14 + 2 unequal charges on the sphere S² with the long-range repulsion −r

16 classical particles lie on the unit sphere in ℝ³: 14 of kind A with charge q = 1 and 2 of kind B with charge q = 2. A pair at chord distance r has the energy qq′ times −r. Enclose the lowest total energy E₀.

Bounds are rounded outwards (lower ones down, upper ones up). Unless stated otherwise, gaps come from the printed bounds.

With t = x·y = 1 − r²/2, two unit charges have f(t) = −(2 − 2t)^(1/2). The zonal polynomials of S² are P₁ = t, P₂ = (3t² − 1)/2, P₃ = (5t³ − 3t)/2, P₄ = (35t⁴ − 30t² + 3)/8, … By the addition theorem, Σ_ij z_i z_j P_k(t_ij) ≥ 0 for any weights z.

First take z = q. Then any h = Σ c_k P_k ≤ f with c₁, c₂, … ≥ 0 gives E₀ ≥ [324c₀ − 22h(1)]/2, as Σq = 18 and Σq² = 22. That is the Delsarte–Yudin problem for M = 162/11 ≈ 14.727 equal particles. If their low multipoles vanished, a particle's partners would have Σ t^j = M⟨t^j⟩ − 1, with the uniform average ⟨t^j⟩, that is −1, 3.9091, −1, 1.9455, −1, 1.1039, … The best h of degree m touches f at the nodes t of their Gauss or Radau rule, with weights w, and proves 11 Σ w f. The table uses the unrounded t and w.
m | t (w) | f(t) | lower bound
1 | −0.073 (13.73) | −1.465 | −221.19
2 | −1 (3.37), 8/35 (10.36) | −2.000, −1.242 | −215.64
3 | −0.622 (6.6), 0.436 (7.13) | −1.801, −1.062 | −214.046
4 | −1 (1.39), −0.389 (6.59), 0.514 (5.75) | −2.000, −1.667, −0.9858 | −213.729
5 | −0.840 (2.97), −0.229 (5.65), 0.545 (5.11) | −1.918, −1.568, −0.9538 | −213.661

A single h touches f at the same t for all pairs, whatever their charges. Instead give pairs of the kinds a and b their own h_ab = c_ab + Σ G_k[a, b] P_k ≤ f. If the matrices G_k are positive semidefinite, each multipole term T_k = ½ Σ_ij q_i q_j G_k[a_i, a_j] P_k(t_ij) is nonnegative, and E is a constant plus Σ_pairs qq′(f − h_ab) + Σ T_k. A certificate of degree 4, checked in interval arithmetic, is
h_AA = −1.34271 + 0.7774 P₁ + 0.1576 P₂ + 0.052 P₃ + 0.0145 P₄
h_AB = −1.34623 + 0.7658 P₁ + 0.1436 P₂ + 0.0394 P₃ + 0.0078 P₄
h_BB = −1.35081 + 0.7544 P₁ + 0.1309 P₂ + 0.0299 P₃ + 0.0042 P₄
The G_k pass an exact positivity test, with determinants 2.1×10⁻⁵, 8.9×10⁻⁶, 2.4×10⁻⁶, 6.0×10⁻⁸. The constant is qq′c_ab for each pair, less ½q² Σ_k G_k[a, a] for each particle:
E₀ ≥ 91 × (−1.34271) + 56 × (−1.34623) + 4 × (−1.35081) − 7 × 1.0015 − 4 × 0.9194 = −213.66683.

Semidefinite programs give the best certificates. The middle columns are the dual optimum's nearest shell with at least 0.05 partners, as t (partners), and are uncertified.
degree | A around A | A around B | B around B | lower bound | seconds
1 | −0.043 (13) | −0.113 (14) | −0.186 (1) | −221.16 | 0.05
2 | 0.27 (9.9) | 0.167 (10.22) | 0.055 (1) | −215.60 | 0.09
4 | 0.581 (5.32) | 0.384 (6.41) | 0.216 (0.75) | −213.660 | 0.1
5 | 0.625 (4.52) | 0.4 (5.88) | 0.211 (1) | −213.5691 | 0.1
6 | 0.627 (4.43) | 0.437 (5.04) | 0.252 (1) | −213.54942 | 0.2
10 | 0.629 (4.38) | 0.436 (5.06) | 0.255 (1) | −213.54829 | 0.2
18 | 0.631 (4.34) | 0.436 (5.07) | 0.254 (1) | −213.54775 | 0.5

The best of 800 numerical descents (point group C2v) has its nearest pairs in these ranges (up to four in a row).
pairs | t (partners) | energy of all such pairs
A around A | 0.68 to 0.55 (4.29), 0.33 (0.29), 0.08 to −0.04 (2.29), −0.13 to −0.19 (2.29) | −124.976278
A around B | 0.46 to 0.45 (4), 0.38 (1), −0.24 (2), −0.39 to −0.4 (4) | −83.680845
B around B | 0.26 (1) | −4.882546
So −213.54775 ≤ E₀ ≤ −213.53966. Relative to the correlation energy (the 12.21 saved over random positions), the gap is 0.99% with a single h of degree 5, and with matrices 62% at degree 1, 17% at 2, 0.99% at 4, 0.24% at 5, 0.080% at 6, 0.071% at 10 and 0.066% at 18.

From unrounded values, the last gap comes from f − h on AA pairs (38%), T₅ (15%), T₆ (13%), f − h on AB pairs (9%) and other terms, each no larger (25% in all). In the degree-18 certificate, the top eigenvectors of G₁, G₂, …, times the charges, weight a B 1.96, 1.75, 1.36, 0.75 times as much as an A, against the charge ratio 2.